A lower bound worked in full for FBN with N–B–F at 120°, (3e, 3o)

The model geometry is linear, with these bond lengths in Å: B–N 1.31; B–F 1.28. From there the angle N–B–F is set to 120°. H is the Coulomb Hamiltonian of 3 electrons in the 3 natural orbitals of a ²A′ CASSCF/cc-pVDZ solution, with 9 inner orbitals (8 a′, 1 a″) kept full.

Orbitals (Cs labels; main atomic weights):
1 (a″): π(B–N); N 2p 67%, B 2p 30%
2 (a′): in-plane π(B–N); N 2p 81%, B 2p 13%
3 (a″): π*(B–N); B 2p 60%, N 2p 32%

With E_pq = Σ_σ a†_pσ a_qσ, and leaving out the constant energy of the nuclei and inner orbitals, H = Σ h_pq E_pq + ½ Σ (pq|rs)(E_pq E_rs − δ_qr E_ps). The integrals below, rounded to whole millihartrees (mEh), define this finite model, whose lower bounds say nothing about the continuum. Those not related to them by permutation symmetry are zero.
h₁₁ = −1439, h₂₂ = −1483, h₃₃ = −964, h₁₃ = −245
(11|11) = 527, (22|22) = 598, (33|33) = 506, (11|22) = 507, (11|33) = 494, (22|33) = 475
(12|12) = 24, (13|13) = 144, (23|23) = 15
(11|13) = 111, (12|23) = 12, (13|22) = 132, (13|33) = 72

Enclose its lowest doublet energy E by a trial state and a certificate short enough to check.

Energy bounds are rounded outwards (lower ones down, upper ones up), and floors on eigenvalues and the certificate's constant are rounded down. Gaps come from the printed energies.

The determinant Φ with occupations |210⟩ has E₀ = 2h₁₁ + h₂₂ + (11|11) + 2(11|22) − (12|12) = −2844. These orthogonal functions have its spin:
E₃₁²Φ/2, with coupling to Φ (13|13) = 144, lies −2h₁₁ + 2h₃₃ − (11|11) + (33|33) − 2(11|22) + 2(22|33) + (12|12) − (23|23) = 874 above it
E₂₁E₃₂Φ, with squared norm 2 and coupling to Φ −h₁₃ − (11|13) + 2(12|23) − (13|22) = 26
On Φ and these, H − E₀ has the lower triangle [0; 144, 874; 26, 29, 757]. The coefficients 1, −0.16, −0.03 give E ≤ −2844 − 24.3059/1.0274 ≤ −2867.65. Full CI, which is numerically exact, gives E ≤ −2867.965, so the correlation energy E₀ − E is 23.965 mEh.

On 3 electrons, H is a sum over pairs of K = (h + h′)/2 + v, where h and h′ act on the pair's two electrons and v is their repulsion. A doublet has on average 1.5 singlet and 1.5 triplet pairs. Each costs at least K's lowest eigenvalue for its spin (the D condition). The normalized pair 11 has 2×(−1439)/2 + 527 = −912.0, and 12 has (−1439 − 1483)/2 + 507 ± 24. Here are K's blocks, as rounded lower triangles, each with a floor on its eigenvalues that was proved by exact elimination.
Singlet 11, 13, 22, 33: [−912.0; −16.3, −563.5; 24.0, 17.0, −885.0; 144.0, −71.4, 15.0, −458.0] ≥ −958.8
Singlet 12, 23: [−930.0; 21.5, −733.5] ≥ −932.4
Triplet 12, 23: [−978.0; 2.5, −763.5] ≥ −978.1
Triplet 13: −851.5
So E ≥ −1.5×958.8 − 1.5×978.1 ≥ −2905.4, a gap of 156% of the correlation energy.

Holes give the Q condition. The full shell has the Fock elements F₁₁ = −1439 + 527 + 2×507 − 24 + 2×494 − 144 = 922, F₂₂ = −1483 + 598 + 2×507 − 24 + 2×475 − 15 = 1040, F₃₃ = −964 + 506 + 2×494 − 144 + 2×475 − 15 = 1321 and F₁₃ = 190, and the energy tr(h + F) = −603. Its 3 holes have −F for h and the same repulsion, and form 1.5 singlet and 1.5 triplet pairs.
Singlet 11, 13, 22, 33: [−395.0; 22.6, −483.5; 24.0, 17.0, −442.0; 144.0, −32.5, 15.0, −815.0] ≥ −863.6
Singlet 12, 23: [−450.0; 49.0, −690.5] ≥ −700.2
Triplet 12, 23: [−498.0; −25.0, −720.5] ≥ −723.3
Triplet 13: −771.5
So E ≥ −603 − 1.5×863.6 − 1.5×771.5 ≥ −3055.7, a gap of 783%.

Subtracting squares first does better. Let γ_pq = ⟨E_pq⟩ and Γ_pq,rs = Σ_στ ⟨a†_pσ a†_qτ a_sτ a_rσ⟩ = Γ_qp,sr = Γ_rs,pq in a real state, so that ⟨H⟩ = Σ h_pq γ_pq + ½ Σ (pr|qs) Γ_pq,rs. ‖B‖² is ⟨B†B⟩ summed over any spin components, P†_pq = a†_p↑a†_q↓ + a†_q↑a†_p↓ (one term if p = q), and σ_pq = a†_p σ a_q with Pauli's matrices.
s₁ = ‖σ₁₃ − 0.16σ₃₁ − 0.05σ₂₂ + 0.02σ₁₁‖² = 0.078γ₁₁ + 0.0075γ₂₂ + 3γ₃₃ + 0.12γ₁₃ − 0.0012Γ₁₁,₁₁ + 0.002Γ₁₂,₁₂ + 0.004Γ₁₂,₂₁ − 2.0512Γ₁₃,₁₃ − 1.0256Γ₁₃,₃₁ − 0.0075Γ₂₂,₂₂ − 0.1008Γ₁₁,₁₃ + 0.96Γ₁₁,₃₃ + 0.168Γ₁₂,₂₃ + 0.084Γ₁₂,₃₂
s₂ = ‖P†₂₂ + 0.28P†₁₁ + 0.05P†₃₃‖² = 1.0809 − 0.0784γ₁₁ − γ₂₂ − 0.0025γ₃₃ + 0.0392Γ₁₁,₁₁ + 0.5Γ₂₂,₂₂ + 0.00125Γ₃₃,₃₃ + 0.28Γ₁₁,₂₂ + 0.014Γ₁₁,₃₃ + 0.05Γ₂₂,₃₃
s₃ = ‖σ₁₁ − 0.02σ₁₃ − 0.02σ₂₂‖² = 3γ₁₁ + 0.0012γ₂₂ + 0.0012γ₃₃ − 0.12γ₁₃ − 3Γ₁₁,₁₁ + 0.04Γ₁₂,₁₂ + 0.08Γ₁₂,₂₁ − 0.0008Γ₁₃,₁₃ − 0.0004Γ₁₃,₃₁ − 0.0012Γ₂₂,₂₂ + 0.12Γ₁₁,₁₃ − 0.0016Γ₁₂,₂₃ − 0.0008Γ₁₂,₃₂
s₄ = ‖P†₁₂‖² = 2 − γ₁₁ − γ₂₂ + Γ₁₂,₁₂ + Γ₁₂,₂₁

In ⟨H⟩ − 141.8s₁ − 69.5s₂ − 2.4s₃ − 7s₄, these coefficients change:
constant: −1.0809×69.5 − 2×7 ≥ −89.13
γ₁₁: −1439 − 0.078×141.8 + 0.0784×69.5 − 3×2.4 + 7 ≈ −1444.81
γ₂₂: −1483 − 0.0075×141.8 + 69.5 − 0.0012×2.4 + 7 ≈ −1407.57
γ₃₃: −964 − 3×141.8 + 0.0025×69.5 − 0.0012×2.4 ≈ −1389.23
γ₁₃: −490 − 0.12×141.8 + 0.12×2.4 ≈ −506.73
Γ₁₁,₁₁: 263.5 + 0.0012×141.8 − 0.0392×69.5 + 3×2.4 ≈ 268.15
Γ₁₂,₁₂: 507 − 0.002×141.8 − 0.04×2.4 − 7 ≈ 499.62
Γ₁₂,₂₁: 24 − 0.004×141.8 − 0.08×2.4 − 7 ≈ 16.24
Γ₁₃,₁₃: 494 + 2.0512×141.8 + 0.0008×2.4 ≈ 784.86
Γ₁₃,₃₁: 144 + 1.0256×141.8 + 0.0004×2.4 ≈ 289.43
Γ₂₂,₂₂: 299 + 0.0075×141.8 − 0.5×69.5 + 0.0012×2.4 ≈ 265.32
Γ₃₃,₃₃: 253 − 0.00125×69.5 ≈ 252.91
Γ₁₁,₁₃: 222 + 0.1008×141.8 − 0.12×2.4 ≈ 236.01
Γ₁₁,₂₂: 24 − 0.28×69.5 = 4.54
Γ₁₁,₃₃: 144 − 0.96×141.8 − 0.014×69.5 ≈ 6.9
Γ₁₂,₂₃: 24 − 0.168×141.8 + 0.0016×2.4 ≈ 0.18
Γ₁₂,₃₂: 264 − 0.084×141.8 + 0.0008×2.4 ≈ 252.09
Γ₂₂,₃₃: 15 − 0.05×69.5 ≈ 11.53
Sharing each, unrounded, among its equal moments gives new integrals, and a new K.
Singlet 11, 13, 22, 33: [−908.52; −12.27, −342.73; 4.54, 16.97, −876.93; 6.90, −77.33, 11.53, −883.40] ≥ −910.46
Singlet 12, 23: [−910.33; −0.55, −908.40] ≥ −910.48
Triplet 12, 23: [−942.81; 0.73, −938.40] ≥ −942.93
Triplet 13: at least −921.59
So E ≥ −89.13 − 1.5×910.48 − 1.5×942.93 ≥ −2869.25, a gap of 5.4%, and with the short trial state −2869.25 ≤ E ≤ −2867.65.

What each square buys, with the weights optimized afresh each time:
square | E ≥ with those up to it | E ≥ with all but it
s₁ | −2878.8 | −2889.1
s₂ | −2876.8 | −2878.8
s₃ | −2869.6 | −2869.6
s₄ | −2869.2 | −2869.6

A semidefinite program over all squares of aa, a†a† and a†a (DQG) certifies −2868.275 (a gap of 1.3%, in 0.02 s). Adding T1 and T2′, the sums of two squares of cubic operators whose three-electron terms cancel, gives −2867.966 (exact but for rounding).